Lehmann's bounds on four ¹A′ levels of Be₂Li⁹⁺ (isosceles triangle with apex angle 120°, R = 0.8 bohr)

Two electrons move in the continuum around fixed nuclei: Be(1) and Li are each a distance R from Be(2), at an angle of 120°, where R = 0.8. In atomic units Ĥ = h₁ + h₂ + 1/r₁₂, with h = −∇²/2 − 4/r_Be(1) − 4/r_Be(2) − 3/r_Li. Energies omit the nuclear repulsion, 12/0.8 + 16/0.8 + 12/1.386 ≈ 43.66. The point group is Cs, with Be(1) at (0.65, 0, 0), Be(2) at (−0.12, −0.23, 0) and Li at (−0.70, 0.31, 0). In the sector ¹A′ (totally symmetric), the levels are E₀ ≤ E₁ ≤ …, with each multiplet counted once. Enclose the lowest few together.

Energy bounds are rounded outwards (lower ones and ρ down, upper ones up), and certified gaps are rounded up. Heights above E₀ and their percentages come from the printed bounds.

The states of h below −3.02 are counted by the eigenvalues above 1 of its Birman–Schwinger kernel. Expanding that in 1950 Sturmians, with a bound on the rest, shows that eigenvalue number 29 is at most 0.977, so there are only 28: 19×a′ + 9×a″. Gaussian orbitals |i⟩ approximate those, and 3×a″ + 6×a′ more allow for correlation. Bounds on their residuals prove h ≥ Σ eᵢ|i⟩⟨i| − 3.02(1 − P), where P projects on all 37. These are the main ones used below, with their radius about the centre of charge, their mean inverse distance from each kind of centre (which shows where they sit) and their e:

orbital | √⟨r²⟩ | ⟨1/r_Be(1)⟩ | ⟨1/r_Be(2)⟩ | ⟨1/r_Li⟩ | e
1a′ | 0.512 | 1.91 | 3.39 | 1.21 | −17.354
2a′ | 0.711 | 3.39 | 1.92 | 1.10 | −14.252
3a′ | 0.828 | 0.96 | 1.76 | 2.91 | −11.435
4a′ | 0.92 | 1.25 | 1.35 | 1.19 | −8.331
5a′ | 1.1 | 1.18 | 1.20 | 0.87 | −6.953

Without repulsion a configuration has its bare energy, the sum of its e. A state with an electron outside P is only known to lie above −17.354 − 3.02 = −20.374, a ceiling on every bound from these orbitals. Bazley's projection restores part of the repulsion: by Cauchy–Schwarz, 1/r₁₂ is at least the operator that is (Q r₁₂ Q)⁻¹ on a set Q of configurations and 0 elsewhere, so that replacement lowers every level.

Alone in Q, a configuration is lifted by 1/⟨r₁₂⟩, which is less than its true ⟨1/r₁₂⟩, while the others stay at their bare energies. The lowest few are:

sector | configuration | bare | ⟨r₁₂⟩ | bare + 1/⟨r₁₂⟩ | ⟨1/r₁₂⟩
¹A′ | (1a′)² | −17.354 − 17.354 = −34.708 | 0.6275 | −33.11 | 2.17
¹A′ | 1a′ 2a′ | −17.354 − 14.252 = −31.606 | 0.6224 | −30.00 | 2.22
¹A′ | 1a′ 3a′ | −17.354 − 11.435 = −28.789 | 0.8961 | −27.67 | 1.58
¹A′ | (2a′)² | −14.252 − 14.252 = −28.504 | 0.7670 | −27.20 | 2.00
¹A′ | 2a′ 3a′ | −14.252 − 11.435 = −25.687 | 1.076 | −24.76 | 1.31
¹A′ | 1a′ 4a′ | −17.354 − 8.331 = −25.685 | 0.9339 | −24.61 | 1.42
¹A′ | 1a′ 5a′ | −17.354 − 6.953 = −24.307 | 1.132 | −23.42 | 1.15

That projection supplies a ρ ≤ Eₙ. Take the lowest n Ritz functions ψ of K correlated Gaussians, with upper bounds λ and residuals r = (Ĥ − λ)ψ. If their matrix of (Ĥ − x)(Ĥ − ρ) has k negative eigenvalues, then at least k levels lie between x and ρ, so Eₙ₋ₖ > x. That is Lehmann's bound. Even with half its kinetic energy, h is certified to stay above −27. So with T the electrons' kinetic energy and any s > 0, Ĥ + c ≥ (T + s)/2 for c = 54 + s/2. Dividing the product by Ĥ + c gives a weighted bound, in which (ρ + c)μ takes the place of ‖r‖² when x is near λ, for a certified μ ≥ 2⟨r|(T + s)⁻¹|r⟩. For comparison, "one by one" estimates the gap from applying that to single functions from the top down, each taking as its ρ the better of the result for the level above and Bazley's bound on it.

¹A′ has 25·26/2 (a′⊗a′) + 12·13/2 (a″⊗a″) = 403 configurations. With Q made from the lowest orbitals:

orbitals | size of Q | E₀ ≥ | E₁ ≥ | E₂ ≥ | E₃ ≥ | E₄ ≥
1 | 1 | −33.115 | −31.606 | −28.789 | −28.504 | −25.687
2 | 3 | −33.041 | −29.941 | −28.789 | −27.050 | −25.687
3 | 6 | −32.989 | −29.917 | −27.571 | −26.968 | −25.685
4 | 7 | −32.982 | −29.917 | −27.571 | −26.967 | −25.685
6 | 16 | −32.955 | −29.893 | −27.563 | −26.919 | −24.626
9 | 31 | −32.940 | −29.845 | −27.555 | −26.892 | −24.614
13 | 55 | −32.928 | −29.840 | −27.513 | −26.886 | −24.590
28 | 235 | −32.911 | −29.813 | −27.493 | −26.852 | −24.560
32 | 308 | −32.875 | −29.784 | −27.469 | −26.799 | −24.521
37 | 403 | −32.823 | −29.687 | −27.421 | −26.713 | −24.493

Take n = 4, ρ = −24.493, s = 10 and c = 59. In brackets is each Ritz value's gap to its weighted lower bound, with both rounded outwards:

K | λ₀ | λ₁ | λ₂ | λ₃ | seconds
8 | −32.087 (18.840) | −28.700 (14.117) | −26.008 (9.725) | −25.271 (9.283) | 0.4
16 | −32.501 (2.951) | −29.261 (5.129) | −26.873 (6.578) | −26.199 (5.373) | 0.8
32 | −32.635 (0.407) | −29.446 (0.933) | −27.165 (2.636) | −26.397 (3.108) | 1.5
64 | −32.669 (0.099) | −29.496 (0.230) | −27.251 (0.614) | −26.487 (0.666) | 3.9
128 | −32.677 (0.019) | −29.509 (0.037) | −27.272 (0.105) | −26.502 (0.112) | 14
256 | −32.6787 (0.0024) | −29.5109 (0.0054) | −27.275 (0.015) | −26.505 (0.017) | 50

At K = 256, the certified gaps compare with the estimates from the matrix's diagonal alone:

level | ‖r‖²/(ρ − λ) | unweighted gap | μ(ρ + c)/(ρ − λ) | weighted gap | one by one
E₀ | 7.62/8.1857 ≈ 0.93 | 0.97 | 0.000539·34.507/8.1857 ≈ 0.0023 | 0.0024 | 0.0050
E₁ | 8.33/5.0179 ≈ 1.7 | 1.9 | 0.000763·34.507/5.0179 ≈ 0.0052 | 0.0054 | 0.011
E₂ | 8.45/2.782 ≈ 3.0 | 3.3 | 0.00116·34.507/2.782 ≈ 0.014 | 0.015 | 0.050
E₃ | 8.56/2.012 ≈ 4.3 | 3.8 | 0.000992·34.507/2.012 ≈ 0.017 | 0.017 | 0.017

level | leading configurations (uncertified) | best enclosure | height above E₀
E₀ | (1a′)² 97% | [−32.6811, −32.6787] | —
E₁ | 1a′ 2a′ 95% | [−29.5163, −29.5109] | [3.1624, 3.1702] (±0.12%)
E₂ | 1a′ 3a′ 89%, (2a′)² 5% | [−27.290, −27.275] | [5.3887, 5.4061] (±0.16%)
E₃ | (2a′)² 88%, 1a′ 3a′ 5% | [−26.522, −26.505] | [6.1567, 6.1761] (±0.16%)